Inner projections for two electrons on a sphere around a magnetic monopole, with screened Coulomb repulsion

Two electrons on a sphere that is pierced evenly by six flux quanta have H = ½(π₁² + π₂²) + V, with V = 50/(0.25r + r³) along the chord r, for unit radius. The π are kinetic momenta, every Landau level is kept, and there is no Zeeman term. E is the lowest level with total angular momentum 0, whose states are spatially symmetric.

Bounds are rounded outwards (lower ones down, upper ones up). Gaps come from the printed numbers.

Write the state as f(r) times the free state in the lowest Landau level. On f, H = 3 + K + V, and means ⟨…⟩ have the weight r¹³ on [0, 2]. Here Krᵏ = ¼k(k + 14) rᵏ − k(k + 12) rᵏ⁻², so Kr = −13/r + (15/4)r and Kr² = −28 + 8r². Its levels are 0, 8, 18, … ⟨Krᵏ⟩ = 0 and ⟨r⟩ = 28/15 give ⟨r⁻¹⟩ = 7/13, ⟨r²⟩ = 7/2, ⟨r³⟩ = 112/17, ⟨r⁴⟩ = 112/9, ⟨r⁵⟩ = 448/19, ⟨r⁶⟩ = 224/5 and ⟨r⁷⟩ = 256/3.

Schwarz's inequality gives V ≥ |g⟩⟨g|/⟨g²/V⟩ for any g. Choosing g = (K − ε)f makes this weaker repulsion solvable: it lifts as many of K's levels above ε as the quadratic form G = ⟨fg⟩ + ⟨g²/V⟩ has negative directions. Try f = 1 + (200/13)r, with Kf = −200/r + (750/13)r and 1/V = (0.25r + r³)/50:
⟨f²⟩ = ⟨1 + (400/13)r + (40000/169)r²⟩ = 1 + 2240/39 + 140000/169 = 449627/507
⟨f Kf⟩ = ⟨−200/r − 40000/13 + (750/13)r + (150000/169)r²⟩ = −1400/13 − 40000/13 + 1400/13 + 525000/169 = 5000/169
⟨(0.25r + r³)f²⟩ = ⟨(1/4)r + (100/13)r² + (10169/169)r³ + (400/13)r⁴ + (40000/169)r⁵⟩ = 7/15 + 350/13 + 1138928/2873 + 44800/117 + 17920000/3211 = 15690440017/2456415
⟨(0.25r + r³)f Kf⟩ = ⟨−50 − (10000/13)r − (4825/26)r² − (482500/169)r³ + (750/13)r⁴ + (150000/169)r⁵⟩ = 459176125/655044
⟨(0.25r + r³)(Kf)²⟩ = ⟨10000/r + (445000/13)r − (3759375/169)r³ + (562500/169)r⁵⟩ = 70000/13 + 2492000/39 − 421050000/2873 + 252000000/3211 = 197848000/163761.
So G ≈ 53.749 − 914.88ε + 127.75ε², negative from 0.059 to 7.102. Hence E − 3 ≥ 7.102.

At ε = 7.111, one level must be lifted:
f = 1 − 11r + 16r²
g = 143/r − 455.111 + 36.971r + 14.224r²
⟨fg⟩ ≈ ⟨143/r − 2028.111 + 7331.192r − 7674.233r² + 435.072r³ + 227.584r⁴⟩ ≈ −9427.522
⟨g²/V⟩ ≈ ⟨102.245/r − 650.80873 + 1497.4786r − 2751.1537r² + 4296.0939r³ − 586.41632r⁴ − 230.59125r⁵ + 21.03502r⁶ + 4.0464435r⁷⟩ ≈ 9427.120.
G ≈ −0.402 < 0, so E − 3 ≥ 7.111. Bazley's projection on 1, 2, 4 and 8 of K's eigenfunctions gives 7.087, 7.11119, 7.1112958 and 7.111297999.

Building f from the first n of 1, r, r², …, with Rayleigh–Ritz in the same, encloses E − 3. Gaps are relative to V's shift of this level, about 7.11.
n | lower | upper | gap | time
2 | 7.1087 | 7.1147 | 0.084% | 9 ms
3 | 7.1112947 | 7.1113003 | 7.9×10⁻⁵% | 10 ms
4 | 7.111297978 | 7.111298021 | 6.0×10⁻⁷% | 10 ms
So, with Bazley's lower bound, 10.111297999 ≤ E ≤ 10.111298021.